Sharing out the kinetic energy in H₄³⁺ as a disphenoid

Nuclei 1,2 (charge 1) are at height z = 1, 1 from the z axis, at azimuths 0° and 180°; nuclei 3,4 (charge 1) are at height z = −1, 1 from the z axis, at azimuths 90° and 270°. They are held fixed. An electron in ℝ³, at distances r₁, …, r₄ from them, has H = −½Δ − 1/r₁ − 1/r₂ − 1/r₃ − 1/r₄ in atomic units. How well do fragments of fewer than 4 nuclei bound its ground energy E from below?

Bounds are rounded outwards (lower ones down, upper ones up). Gaps, and the percentages of them closed, come from the printed bounds.

The point group D₂d makes all 4 sites equivalent. The distances are
site | to 1 | to 2 | to 3 | to 4
1 | 0 | 2 | 2.45 | 2.45

If H is an average of Hamiltonians with charges on fewer sites, E is at least the average of their ground energies, since H's ground state is a trial state for each of these fragments. If each fragment's weight is shared among its images under D₂d, it's enough to match the total charge 4 on {1–4}. Single atoms do best with charge 4 each, which gives E ≥ −8. For more sites, a search with linear programs picks weights, and charges in steps of 0.25. Pairs are certified in spheroidal coordinates, larger fragments by Birman–Schwinger.

With nearest-neighbour pairs:
−½Δ − 2/r₁ − 2/r₂ (sites 2 apart) ≥ −3.185, weight 1
Its images average to H, so E ≥ −3.185.

With all pairs:
−½Δ − 2/r₁ − 2/r₃ (sites 2.45 apart) ≥ −2.922, weight 1
Its images average to H, so E ≥ −2.922.

With triples:
−½Δ − 1.25/r₁ − 1.25/r₂ − 1.5/r₃ (sites 2, 2.45, 2.45 apart) ≥ −2.331, weight 1
Its images average to H, so E ≥ −2.331.

All 4 nuclei together, with 18 Sturmian shells each, give −2.1219 ≤ E ≤ −2.1208 in 3.5 s. Gaps are measured from −2.1208.
fragments | site sets tried | lower | gap/(−E) | previous gap closed | added time
atoms | 1 | −8 | 277% | – | –
nearest-neighbour pairs | 1 | −3.185 | 50% | 82% | 0.1 s
all pairs | 2 | −2.922 | 38% | 25% | 0.1 s
triples | 1 | −2.331 | 9.9% | 74% | 5.9 s

By weight, the chosen pairs are 2.45 apart, against 2.30 over all 6 pairs. Searching again without one pair and its equivalents takes −2.922 to −3.185 for {1,3}. The pair bound lets each fragment choose its own state, with these uncertified moments:
state | ⟨−½Δ⟩ | ⟨1/r⟩ at 1–4
{1,3}, charges 2, 2 | 1.76 | 1.17
all 4 | 0.59 | 0.678
On average they pay 1.76 of kinetic energy for 4.68 of attraction, where the real state pays 0.59 for 2.7.

The nuclei repel by at least 2.632, so the −2.922 from all pairs, unlike the atoms' bound, puts this geometry above −0.5, the energy of hydrogen and 3 distant bare nuclei.